Extinction rate of a population with one-way infection, pair reproduction and triplet annihilation

Each site of an infinite chain is empty (0) or holds a particle (1). Strings of adjacent sites change as follows:
1 → 0 at rate 1
10 → 11 at rate 0.5
110 → 111 and 011 → 111 at rate 0.25 each
111 → 000 at rate 1.5
Bound the gap α above the empty state: the supremum of the rates at which the mean particle number decays exponentially from every finite start.

Bounds are rounded outwards (lower ones down, upper ones up). Percentages come from the printed bounds.

Let [w] count the occurrences of a pattern w, with * for any site, and let a prime denote the expected rate of change. Empty sites can be eliminated, as in [10] = [1] − [11]. Then
[1]′ = −0.5[1] − 5[111]
[11]′ = 0.5[1] − 2[11] + 0.5[1*1] − 4[111] + 0.25[1*11] + 0.25[11*1] − 3.5[1111]
[1*1]′ = [11] − 2[1*1] − 2.5[111] + 0.5[1**1] − 0.5[11*1] − 3[1111] + 0.25[1**11] − 1.75[1*111] + 0.25[11**1] − 1.75[111*1]
[111]′ = [11] + 0.5[1*1] − 6[111] + 0.75[1*11] + 0.25[11*1] − 4[1111] + 0.5[11*11] − 3.5[11111]

Lower bounds. These equations need not close. It is enough to find a combination F, at least a multiple of the particle number, with F′ ≤ −γF in every finite configuration; then α ≥ γ.
- F = [1] has F′ = −0.5[1] − 5[111]. On the configurations 1, 11, 101, 111, 1001, 1011, 1101, 1111, −F′/F is 0.50, 0.50, 0.50, 2.17, 0.50, 0.50, 0.50, 3.00. In general −F′ − 0.5F = 5[111] ≥ 0, so α ≥ 0.5.
- F = 100[1] − 24[11] − 15[1*1] − 18[111] = 43[1] + 42[01] + 15[001] + 33[011] has F′ = −62[1] + 15[11] + 9[1*1] − 258.5[111] − 7.5[1**1] − 19.5[1*11] − 3[11*1] + 201[1111] − 3.75[1**11] + 26.25[1*111] − 3.75[11**1] − 9[11*11] + 26.25[111*1] + 63[11111]. On the configurations 1, 11, 101, 111, 1001, 1011, 1101, 1111, −F′/F is 0.62, 0.62, 0.62, 1.85, 0.66, 0.72, 0.66, 2.03. In general −F′ − 0.61F = 0.27[1] + 0.73[01] + 0.37[011] + 0.15[101] + 235.5[0111] + 7.5[1001] + 27[1011] + 22.5[00111] + 10.5[01101] + 99[01111] + 3.75[10011] + 3.75[11001] + 16.5[11011] + 12[11100] ≥ 0, so α ≥ 0.61.

Upper bounds. Ending the process once its particles span more than 3 sites only speeds the decay. The shapes 1, 11, 101, 111 then have the generator G = [[−1.5,0.5,0,0], [2,−3,0,1], [2,0,−3,0.5], [0,2,1,−5.5]]. The vector f = (14, 18, 15, 11) has −Gf = (12, 15, 11.5, 9.5) ≤ 0.864f, so α ≤ 0.864. Widths 2, 4, 6, 9, 12 with f optimized give 1.00, 0.789, 0.7624, 0.75912, 0.758979 (the last in 4 s).

An F with F′ ≥ −γF likewise gives α ≤ γ. Linear programs over the patterns up to each length, verified in integers, give:
length | α ≥ | α ≤ | seconds
1 | 0.500 | 5.50 | 0.2
2 | 0.500 | 1.51 | 0.2
3 | 0.619 | 1.11 | 0.2
4 | 0.7512 | 0.836 | 0.3
5 | 0.7579 | 0.782 | 0.4
6 | 0.75878 | 0.7658 | 0.7
8 | 0.758960 | 0.75970 | 11

So 0.758960 ≤ α ≤ 0.758979, a width of 0.0025% of the upper bound. Counts of single sites reach 66% of the upper bound.